Nine strictly correlated electrons in a dome-shaped dot with a Gaussian core

In the continuous plane, nine electrons have a density ρ that is the sum of a part ∝ exp(−r²), holding 3, and a part ∝ √(1 − r²/36) for r < 6, holding 6. Pairs at distance d repel with w = 1/d. V is the least mean repulsion of any plan, a joint distribution of the 9 positions with density ρ.

Bounds on V are rounded outwards (lower ones down, upper ones up), and percentages come from the printed numbers.

A first bound uses only ∫r²ρ = 3·1 + 6·14.4 = 89.4. As Σ_{i<j} d² = 9Σ|r_i|² − |Σr_i|², the mean d² of the 36 pairs is at most (1/4)·89.4 = 22.35, and since w is falling and convex in d², V is at least 36 times w at that d²: V ≥ 7.6.

Upper bounds. The mean number N(r) within r is 1, 2, … at r = 0.601, 0.947, 1.37, 2.07, 2.92, 3.65, 4.32, 5.01. Cut ρ into 1800 thin annuli of equal weight, deal them into 200 equally likely configurations, optimize each one's angles and rotate it at random. Placing electrons at N(r) = t, 1 + t, 2 + t, … for 0 < t < 1 gives V ≤ 11.0366, the zigzag t, 2 − t, 2 + t, 4 − t, 4 + t, … gives 10.9537, and annealing the deal gives 10.9380 (6 s).

Lower bounds. Suppose w ≥ g = u(r) + u(r′) + Σ_{l≤L} K_l(r, r′) cos lθ at all radii and mutual angles θ, where each kernel K_l is positive semidefinite. Summed over all pairs and self-pairs, its term is a sum of squared multipole moments, which average at least those of ρ (zero for l > 0). So V ≥ 8∫ρu + ½∬ρρK₀ − ½Σ∫ρK_l(r, r). A semidefinite program finds g in 18 radial splines, and interval arithmetic checks it everywhere, lowering it slightly where needed. Gaps to the best plan are relative to its repulsion:
L | unknowns | V ≥ | gap | time | g at r = r′ = 2.5
0 | 171 | 8.8480 | 19% | 5 s | 0.200
1 | 342 | 10.5444 | 3.6% | 6 s | 0.278 + 0.100 cos θ
2 | 513 | 10.8795 | 0.53% | 6 s | 0.317 + 0.152 cos θ + 0.035 cos 2θ
3 | 684 | 10.9323 | 0.052% | 8 s | 0.336 + 0.181 cos θ + 0.054 cos 2θ + 0.012 cos 3θ
4 | 855 | 10.9328 | 0.048% | 8 s | 0.338 + 0.184 cos θ + 0.056 cos 2θ + 0.014 cos 3θ + 0.001 cos 4θ

So 10.9328 ≤ V ≤ 10.9380. What follows is uncertified.

The bound's derivative approximates the Kantorovich potential v = δV/δρ; a trap −v would balance the repulsion. The last three columns are averages over the best plan, for an electron at r and for the count within r:
r | N(r) | ρ | v − v(5.7) | r² × outward force | distance to nearest neighbour | count's variance
0.25 | 0.20 | 0.98 | 3.22 | 0.04 | 1.2 | 0.16
0.45 | 0.60 | 0.86 | 3.06 | 0.19 | 1.1 | 0.24
0.76 | 1.46 | 0.61 | 2.72 | 0.67 | 1.1 | 0.25
1.1 | 2.41 | 0.36 | 2.33 | 1.35 | 1.3 | 0.35
1.5 | 3.24 | 0.18 | 1.92 | 2.13 | 1.4 | 0.19
2.1 | 4.03 | 0.086 | 1.43 | 3.11 | 1.9 | 0.24
2.9 | 4.97 | 0.070 | 0.945 | 4.24 | 2.4 | 0.02
3.5 | 5.78 | 0.065 | 0.668 | 5.16 | 2.9 | 0.25
4.1 | 6.66 | 0.058 | 0.441 | 5.77 | 3.3 | 0.29
4.7 | 7.56 | 0.049 | 0.252 | 6.31 | 3.7 | 0.27
5.3 | 8.38 | 0.037 | 0.0941 | 6.81 | 4.0 | 0.24
5.7 | 8.82 | 0.025 | 0 | 7.08 | 4.2 | 0.15

How closely the rounded series for g follow w at r = r′ = 2.5 (rounded and not yet lowered, they can slightly exceed it):
θ | w | L = 1 | L = 2 | L = 4
15° | 1.532 | 0.375 | 0.494 | 0.575
30° | 0.773 | 0.365 | 0.466 | 0.525
45° | 0.523 | 0.349 | 0.424 | 0.457
60° | 0.400 | 0.328 | 0.376 | 0.388
75° | 0.329 | 0.304 | 0.326 | 0.328
90° | 0.283 | 0.278 | 0.282 | 0.283
105° | 0.252 | 0.252 | 0.247 | 0.252
120° | 0.231 | 0.228 | 0.224 | 0.232
150° | 0.207 | 0.191 | 0.203 | 0.206
180° | 0.200 | 0.178 | 0.200 | 0.197

Each program's dual is a relaxed pair distribution. In any plan 9 + 2⟨Σ_{i<j} cos lθ⟩ is a mean square, but these distributions need to keep it nonnegative only for l ≤ L:
l | L = 1 | L = 2 | L = 4 | plan
1 | 0.1 | 0.2 | 0.3 | 0.3
2 | −55 | 0.9 | 0.4 | 0.4
3 | 30 | −39 | 5 | 4
4 | 57 | 38 | 4 | 3
5 | −18 | 2.9 | 16 | 15
6 | −19 | 35 | 5 | 11

Some of the plan's configurations, as radii and angles from the outermost, with their repulsion before rounding:
5.1 at 0°, 4.9 at 113°, 4.0 at 273°, 3.8 at 195°, 2.1 at 55°, 1.4 at 330°, 1.3 at 140°, 1.0 at 236°, 0.18 at 43°: repulsion 11.0
5.4 at 0°, 4.7 at 120°, 4.0 at 269°, 3.4 at 195°, 2.3 at 57°, 1.7 at 329°, 1.1 at 138°, 0.86 at 240°, 0.31 at 31°: repulsion 11.0
5.6 at 0°, 4.6 at 122°, 3.9 at 266°, 3.2 at 195°, 2.5 at 58°, 1.8 at 327°, 1.0 at 138°, 0.77 at 242°, 0.41 at 28°: repulsion 10.9
5.9 at 0°, 4.3 at 117°, 4.0 at 256°, 3.1 at 187°, 2.4 at 52°, 2.1 at 318°, 0.89 at 131°, 0.77 at 239°, 0.49 at 12°: repulsion 10.9
5.4 at 0°, 4.4 at 125°, 4.2 at 260°, 3.0 at 194°, 2.7 at 59°, 2.0 at 318°, 0.93 at 134°, 0.67 at 242°, 0.57 at 22°: repulsion 10.9